A static Holstein distortion of the spinless t–V model on the three-leg ladder at n = 1/2

Spinless fermions move on an infinite one-dimensional lattice with sites A, B, C, D, E and F in each cell. Each cell's bonds, with the far end's cell offset in brackets, are of three types:
  α (legs): A–D, C–F, D–A(1), F–C(1), with t = 1, V = 2
  β (legs): B–E, E–B(1), with t = 1, V = 2
  γ (rungs): A–B, B–C, D–E, E–F, with t = 0.5, V = 1
Coordination numbers are 3 for A, C, D and F, and 4 for B and E.

  H = Σ_bonds [−t T_ij + V q_i q_j],

with T_ij = c†_i c_j + h.c. and q_i = n_i − ½. There are n = 1/2 fermions per site, or 3 per cell, and e is the ground-state energy per site. A static distortion adds u n_i to H on B, and subtracts it on E, at an elastic cost Ku² per site, with |u| ≤ 4. For which K does the minimum of Φ = e(u) + Ku² provably lie at u ≠ 0, and where?

Bounds on e, Φ and |u| are rounded outwards (lower ones down, upper ones up), and the limits on K down. Gaps come from the printed numbers.

Lower bounds come from Anderson's argument. In a symmetry-averaged state equivalent terms have equal means, so one cell of H − μ Σ q_i has the same mean as any cluster operator h with the same total coefficient for each type of term. That mean is at least the lowest level of h over all particle numbers. The equivalent sites are A ~ C ~ D ~ F and B ~ E. At u ≠ 0 only the symmetries that keep the distortion count, so some types split. The coefficients are optimized on the sites A0 B0 D0 E0 A1 B1, and then on A0 B0 C0 D0 E0 F0 A1 B1 C1 D1 E1 F1 B2, there with T_ij and q_i q_j allowed on further pairs, in 6 s a point. Sites are named by position, so B1 is site B of cell 1. Upper bounds are from matrix-product states of bond dimension up to 56. The gap between the two is given relative to the energy 0.9599 that the undistorted trial state gains over uncorrelated sites, filled at random. At u = 0 these have energy 0.

At u = 0, with sites numbered from 1 as listed, the coefficients on six sites round to
  h = −4(T_13 + T_35)/2 − 2(T_24 + T_46)/2 − 0.42(T_12 + T_56)/2 − 1.58 T_34 + 8(q_1 q_3 + q_3 q_5)/2 + 4(q_2 q_4 + q_4 q_6)/2 − 1.98(q_1 q_2 + q_5 q_6)/2 + 5.98 q_3 q_4.
With 0, 1, 2, … fermions the lowest levels are about 4.00, −4.80, −6.46, −6.551, −6.46, −4.80, 4.00. The proved minimum gives e ≥ −6.5513/6 ≥ −1.0919.

At u = 2, the coefficients on six sites, at μ = −1.4, round to
  h = −4(T_13 + T_35)/2 − 2(T_24 + T_46)/2 − (T_12 + T_56)/2 − T_34 + 8(q_1 q_3 + q_3 q_5)/2 + 4(q_2 q_4 + q_4 q_6)/2 + 2(q_1 q_2 + q_5 q_6)/2 + 2 q_3 q_4 + 3.4(q_2 + q_6)/2 − 0.6 q_4 + 2.8(q_1 + q_5)/2 + 2.8 q_3.
The levels are about −0.20, −5.38, −7.908, −7.905, −4.94, −1.23, 8.20. The proved minimum gives e ≥ −7.9077/6 ≥ −1.3180. A separate certificate, not shown, has less rounded coefficients, and its own minimum over all particle numbers gives −1.3176.

The table's other lower bounds, including all those on 13 sites, come from separate certificates that are not shown. Unless stated otherwise, what follows uses the better lower bound in each row.
u | lower bound, 6 sites | lower bound, 13 sites | upper bound | gap
0 | −1.0919 | −1.0140 | −0.9599 | 5.6%
0.25 | −1.1391 | −1.0281 | – | –
0.5 | −1.1492 | −1.0572 | −1.0254 | 3.3%
1 | −1.1902 | −1.1261 | −1.0964 | 3.1%
1.5 | −1.2501 | −1.1998 | −1.1705 | 3.1%
2 | −1.3176 | −1.2758 | −1.2467 | 3.0%
2.5 | −1.3892 | −1.3534 | −1.3243 | 3.0%
3 | −1.4635 | −1.4320 | −1.4029 | 3.0%
4 | −1.6170 | −1.5914 | – | –

The lattice distorts if some trial state has Φ below the lower bound at u = 0:
  u = 0.5: (−1.0140 + 1.0254)/0.5² proves it for K < 0.045
  u = 1: (−1.0140 + 1.0964)/1² proves it for K < 0.082
  u = 1.5: (−1.0140 + 1.1705)/1.5² proves it for K < 0.069
  u = 2: (−1.0140 + 1.2467)/2² proves it for K < 0.058
  u = 2.5: (−1.0140 + 1.3243)/2.5² proves it for K < 0.049
  u = 3: (−1.0140 + 1.4029)/3² proves it for K < 0.043
So u ≠ 0 for every K < 0.082. The bound from six sites would reach K < 0.038. If the trial energy at u = 0 were exact, the limit would be 0.262.

A symmetry reverses u, and e is concave in u since H is linear in it. So between grid points e lies above the chords of the lower bounds. At K = 0.066 the best trial state has Φ ≤ −1.0964 + 0.066 × 1² ≤ −1.0304.
range of u | slope of the chord | Φ is at least | verdict
0 to 0.25 | −0.0564 | −1.0240 | excluded
0.25 to 0.5 | −0.1164 | −1.0407 | possible
0.5 to 1 | −0.1378 | −1.0601 | possible
1 to 1.5 | −0.1474 | −1.0610 | possible
1.5 to 2 | −0.152 | −1.0513 | possible
2 to 2.5 | −0.1552 | −1.0118 | excluded
2.5 to 3 | −0.1572 | −0.9409 | excluded
3 to 4 | −0.1594 | −0.8380 | excluded
Solving for the crossings, and rounding outwards, leaves 0.33 ≤ |u| ≤ 1.82.

At K = 0.045, u = 1.5 gives Φ ≤ −1.0692, which leaves 0.79 ≤ |u| ≤ 2.55. At K = 0.1, u = 0.5 gives Φ ≤ −1.0004, which leaves |u| ≤ 1.31. At K = 0.4, u = 0 gives Φ ≤ −0.9599, which leaves |u| ≤ 0.5.